Order of two Bloch levels at k = (1/2, 1/2, 0) in a base-centred orthorhombic lattice with space group Cmm2

A particle in the infinite continuum has H = −∇² + V, with

V = 0.8 C₁ − 0.8 C₂ − 0.8 C₃
C₁ = cos z
C₂ = sin z
C₃ = cos x cos y cos z

The coordinates are the phases bᵢ·r of the conventional cell's reciprocal basis, so ∇² = ∂x² + 0.75∂y² + 1.25∂z², with energies in units of ħ²b₁²/2m. Reciprocal vectors G = (h, j, l) have integer entries with h + j even, and |G|² = h² + 0.75j² + 1.25l².

At Bloch vector k = (1/2, 1/2, 0), sector A is odd under (x, y, z) → (−x, −y, z). Sector B is even under (−x, −y, z). Bound their lowest levels, E_A and E_B, and Δ = E_B − E_A.

Bounds are rounded outwards (lower ones down, upper ones up). Percentages, and bounds on Δ for this V, come from the printed numbers.

Term by term V ≥ −(0.8×1 + 0.8×1 + 0.8×1) = −2.4, and subdividing the cell proves V ≥ v = −1.79.

Sector A has symmetrized waves of kinetic energy 0.4375, 1.6875, 1.6875, …, of which 14 are needed.

function | kinetic energy t | mean square
f₁ = sin(x/2 + y/2) | 0.4375 | 1/2
f₂ = sin(x/2 + y/2) sin z | 1.6875 | 1/4
f₃ = sin(x/2 + y/2) cos z | 1.6875 | 1/4
f₄ = sin(x/2 − 3y/2) | 1.9375 | 1/2
f₅ = sin(3x/2 − y/2) | 2.4375 | 1/2
f₆ = sin(x/2 − 3y/2) cos z | 3.1875 | 1/4
f₇ = sin(3x/2 − y/2) cos z | 3.6875 | 1/4
f₈ = sin(3x/2 + 3y/2) | 3.9375 | 1/2
f₉ = sin(3x/2 + 3y/2) cos z | 5.1875 | 1/4
f₁₀ = sin(x/2 + y/2) sin 2z | 5.4375 | 1/4
f₁₁ = sin(x/2 + y/2) cos 2z | 5.4375 | 1/4
f₁₂ = sin(x/2 − 3y/2) cos 2z | 6.9375 | 1/4
f₁₃ = sin(3x/2 − y/2) cos 2z | 7.4375 | 1/4
f₁₄ = sin(3x/2 + 3y/2) cos 2z | 8.9375 | 1/4

C₁f₁ = f₃
C₂f₁ = f₂
C₃f₁ = −(1/4) f₃ − (1/4) f₆ + (1/4) f₇ + (1/4) f₉
Vf₁ = −0.8 f₂ + f₃ + 0.2 f₆ − 0.2 f₇ − 0.2 f₉
C₁f₃ = (1/2) f₁ + (1/2) f₁₁
C₂f₃ = (1/2) f₁₀
C₃f₃ = −(1/8) f₁ − (1/8) f₄ + (1/8) f₅ + (1/8) f₈ − (1/8) f₁₁ − (1/8) f₁₂ + (1/8) f₁₃ + (1/8) f₁₄
Vf₃ = 0.5 f₁ + 0.1 f₄ − 0.1 f₅ − 0.1 f₈ − 0.4 f₁₀ + 0.5 f₁₁ + 0.1 f₁₂ − 0.1 f₁₃ − 0.1 f₁₄

So f₁ has energy θ = 0.4375, and squared couplings (after normalization) w₂ = 0.8²/2 = 0.32, w₃ = 1²/2 = 0.5, w₆ = 0.2²/2 = 0.02, w₇ = 0.2²/2 = 0.02 and w₉ = 0.2²/2 = 0.02. Orthogonal to f₁ and f₃, H ≥ t + v ≥ 1.6875 − 1.79 = −0.1025. So E = −0.55 is a lower bound if the Schur complement of H − E on f₁ and f₃ is nonnegative. Each other function lowers that by at most the product of its couplings over t + v − E, which leaves 1/2 × [[a, b], [b, c]], with
a = 0.9875 − 0.32/0.4475 − 0.02/1.9475 − 0.02/2.4475 − 0.02/3.9475 ≥ 0.248
c = 1.11875 − 0.01/0.6975 − 0.01/1.1975 − 0.01/2.6975 − 0.205/4.1975 − 0.005/5.6975 − 0.005/6.1975 − 0.005/7.6975 ≥ 1.041
b = 0.5
As a > 0 and ac ≥ b², E_A ≥ −0.55. From above, f₁ + u f₃ has energy (0.4375 + u + 0.84375 u²)/(1 + 0.5 u²), and u = −0.64 gives E_A ≤ 0.12.

Sector B starts at t = 0.4375, 1.6875, 1.6875, …, of which eleven are needed.

function | t | mean square
g₁ = cos(x/2 + y/2) | 0.4375 | 1/2
g₂ = cos(x/2 + y/2) cos z | 1.6875 | 1/4
g₃ = cos(x/2 + y/2) sin z | 1.6875 | 1/4
g₄ = cos(x/2 − 3y/2) cos z | 3.1875 | 1/4
g₅ = cos(3x/2 − y/2) cos z | 3.6875 | 1/4
g₆ = cos(3x/2 + 3y/2) cos z | 5.1875 | 1/4
g₇ = cos(x/2 + y/2) cos 2z | 5.4375 | 1/4
g₈ = cos(x/2 + y/2) sin 2z | 5.4375 | 1/4
g₉ = cos(x/2 − 3y/2) sin 2z | 6.9375 | 1/4
g₁₀ = cos(3x/2 − y/2) sin 2z | 7.4375 | 1/4
g₁₁ = cos(3x/2 + 3y/2) sin 2z | 8.9375 | 1/4

C₁g₁ = g₂
C₂g₁ = g₃
C₃g₁ = (1/4) g₂ + (1/4) g₄ + (1/4) g₅ + (1/4) g₆
Vg₁ = 0.6 g₂ − 0.8 g₃ − 0.2 g₄ − 0.2 g₅ − 0.2 g₆
C₁g₃ = (1/2) g₈
C₂g₃ = (1/2) g₁ − (1/2) g₇
C₃g₃ = (1/8) g₈ + (1/8) g₉ + (1/8) g₁₀ + (1/8) g₁₁
Vg₃ = −0.4 g₁ + 0.4 g₇ + 0.3 g₈ − 0.1 g₉ − 0.1 g₁₀ − 0.1 g₁₁

Here θ = 0.4375, and w₂ = 0.6²/2 = 0.18, w₃ = 0.8²/2 = 0.32, w₄ = 0.2²/2 = 0.02, w₅ = 0.2²/2 = 0.02 and w₆ = 0.2²/2 = 0.02. Keeping g₁ and g₃, with E = −0.39 below 1.6875 − 1.79:
a = 0.8275 − 0.18/0.2875 − 0.02/1.7875 − 0.02/2.2875 − 0.02/3.7875 ≥ 0.176
c = 1.03875 − 0.125/4.0375 − 0.005/5.5375 − 0.005/6.0375 − 0.005/7.5375 ≥ 1.005
b = −0.4
As a > 0 and ac ≥ b², E_B ≥ −0.39. From above, g₁ + u g₃ has energy (0.4375 − 0.8 u + 0.84375 u²)/(1 + 0.5 u²), and u = 0.54 gives E_B ≤ 0.22.

So far −0.51 ≤ Δ ≤ 0.77, which leaves the order open. Now let P project on a sector's n functions of least kinetic energy, listed above or not. Ritz's upper bound ignores the rest. Schur's lower bound keeps the couplings to them, but lowers V to −1.79 among them. Aronszajn's lowers W = V + 1.79 ≥ 0 to WP(PWP)⁻¹PW, and also bounds the second level, which Temple's inequality needs.

sector | n | Ritz (upper) | Schur | Aronszajn | Temple | (upper − best lower)/splitting | time
A | 1 | 0.44 | −0.79 | −0.52 | no bound | 569% | 16 ms
A | 3 | −0.037 | −0.103 | −0.096 | −0.798 | 35% | 4 ms
A | 7 | −0.047 | −0.091 | −0.086 | −0.145 | 23% | 14 ms
A | 17 | −0.0738 | −0.0768 | −0.0766 | −0.0853 | 1.7% | 11 ms
A | 38 | −0.07597 | −0.07617 | −0.07616 | −0.07724 | 0.11% | 20 ms
A | 87 | −0.07613317 | −0.07613366 | −0.07613365 | −0.07613922 | 0.00028% | 37 ms
B | 1 | 0.44 | −0.60 | −0.42 | no bound | 510% | 4 ms
B | 3 | 0.119 | 0.059 | 0.065 | −2.284 | 32% | 4 ms
B | 7 | 0.111 | 0.081 | 0.083 | 0.045 | 17% | 17 ms
B | 17 | 0.0941 | 0.0919 | 0.0920 | 0.0852 | 1.2% | 14 ms
B | 38 | 0.092509 | 0.092443 | 0.092444 | 0.092008 | 0.039% | 19 ms
B | 87 | 0.09245259 | 0.09245242 | 0.09245242 | 0.09245035 | 0.00010% | 43 ms

Hence 0.16858559 ≤ Δ ≤ 0.16858624, and A is lower. Among all the levels at this k (uncertified), E_A is band 1 and E_B is band 2.

First-order perturbation theory gives Δ = 0, missing the splitting. Second order gives 0.4375 − 0.82/1.25 − 0.02/2.75 − 0.02/3.25 − 0.02/4.75 ≈ −0.236 for A, which is provably too low, by about 95% of |Δ|. For B it gives 0.4375 − 0.5/1.25 − 0.02/2.75 − 0.02/3.25 − 0.02/4.75 ≈ 0.020, which is provably too low, by about 43% of |Δ|.

With λV in place of V, the two unrounded second-order sums predict Δ ≈ 0.256 λ².

λ | predicted | certified Δ
−1 | 0.256 | [0.168, 0.169]
0.25 | 0.0160 | [0.0153, 0.0154]
0.5 | 0.0640 | [0.0552, 0.0553]
1 | 0.256 | [0.168, 0.169]
2 | 1.02 | [0.430, 0.431]
4 | 4.10 | [0.991, 0.992]